Bazley's bounds for two particles on a sphere around a magnetic monopole, with dipolar repulsion

Two charged particles on a sphere that is pierced evenly by two flux quanta have H = ½(π₁² + π₂²) + V, with V = 50/r³ along the chord r, for unit radius. The π are kinetic momenta, every Landau level is kept, and there is no Zeeman term. E is the lowest level with total angular momentum 0, whose states are spatially symmetric.

Bounds are rounded outwards (lower ones down, upper ones up); a tiny safety margin can shift even round values. Gaps come from the printed numbers.

Write the state as f(r) times the free state in the lowest Landau level. On f, H = 1 + K + V, and means ⟨…⟩ have the weight r⁵ on [0, 2]. Here Krᵏ = ¼k(k + 6) rᵏ − k(k + 4) rᵏ⁻², so Kr² = −12 + 4r² and Kr⁴ = −32r² + 10r⁴. ⟨Krᵏ⟩ = 0 and ⟨r⟩ = 12/7 give ⟨r⁻³⟩ = 1/4, ⟨r⁻¹⟩ = 3/5, ⟨r²⟩ = 3, ⟨r³⟩ = 16/3, ⟨r⁴⟩ = 48/5, ⟨r⁵⟩ = 192/11, ⟨r⁶⟩ = 32, ⟨r⁷⟩ = 768/13, ⟨r⁸⟩ = 768/7, ⟨r⁹⟩ = 1024/5 and ⟨r¹¹⟩ = 12288/17.

K has eigenfunctions f₀ = 1, f₁ = 1 − (1/3)r² and f₂ = 1 − (5/6)r² + (5/32)r⁴, at 0, 4 and 10, and ⟨f₁²⟩ = ⟨1 − (2/3)r² + (1/9)r⁴⟩ = 1 − 2 + 16/15 = 1/15 and ⟨f₂²⟩ = ⟨1 − (5/3)r² + (145/144)r⁴ − (25/96)r⁶ + (25/1024)r⁸⟩ = 1 − 5 + 29/3 − 25/3 + 75/28 = 1/84. If P projects on the first n, Schwarz's inequality gives Bazley's V ≥ P(PV⁻¹P)⁻¹P. K plus this smaller operator is an n × n matrix with all other levels untouched, so its levels are lower bounds. V⁻¹ = r³/50 needs
⟨f₀|r³|f₀⟩ = ⟨r³⟩ = 16/3
⟨f₀|r³|f₁⟩ = ⟨r³ − (1/3)r⁵⟩ = 16/3 − 64/11 = −16/33
⟨f₁|r³|f₁⟩ = ⟨r³ − (2/3)r⁵ + (1/9)r⁷⟩ = 16/3 − 128/11 + 256/39 = 112/429
⟨f₀|r³|f₂⟩ = ⟨r³ − (5/6)r⁵ + (5/32)r⁷⟩ = 16/3 − 160/11 + 120/13 = 8/429
⟨f₁|r³|f₂⟩ = ⟨r³ − (7/6)r⁵ + (125/288)r⁷ − (5/96)r⁹⟩ = 16/3 − 224/11 + 1000/39 − 32/3 = −8/143
⟨f₂|r³|f₂⟩ = ⟨r³ − (5/3)r⁵ + (145/144)r⁷ − (25/96)r⁹ + (25/1024)r¹¹⟩ = 16/3 − 320/11 + 2320/39 − 160/3 + 300/17 = 316/7293.
Normalized, V⁻¹ ≈ [[0.1067, −0.03756, 0.003418], [−0.03756, 0.07832, −0.03972], [0.003418, −0.03972, 0.07279]], which is inverted before rounding.
n = 1 gives the level 50/(16/3) ≈ 9.375, but f₁ stays at 4, so only E − 1 ≥ 4.
For n = 2, inverting and adding K gives [[11.2793, 5.4086], [5.4086, 19.3613]], with lowest eigenvalue 15.3203 − √(4.041² + 5.4086²) ≈ 8.569 < 10, so E − 1 ≥ 8.568.
For n = 3, inverting and adding K gives [[11.902, 7.498, 3.532], [7.498, 26.375, 11.856], [3.532, 11.856, 30.040]], with lowest eigenvalue 8.584 < 18, so E − 1 ≥ 8.583.

From above, ⟨1/r³ − (1/3)/r⟩ = 1/4 − 1/5 = 1/20 and ⟨1/r³ − (2/3)/r + (1/9)r⟩ = 1/4 − 2/5 + 4/21 = 17/420 give the Ritz matrix [[12.500, 9.682], [9.682, 34.357]], with lowest eigenvalue 23.4285 − √(10.9285² + 9.682²) ≈ 8.828. Here are the bounds on E − 1, with gaps relative to V's shift of this level, about 8.58.
n | lower | upper | gap
1 | 4.000 | 12.501 | 99%
2 | 8.568 | 8.828 | 3.0%
4 | 8.58360 | 8.58374 | 0.0016%
8 | 8.583633137 | 8.583633153 | 1.9×10⁻⁷%
16 | 8.58363314714 | 8.58363314716 | 2.3×10⁻¹⁰%
Altogether 9.58363314714 ≤ E ≤ 9.58363314716.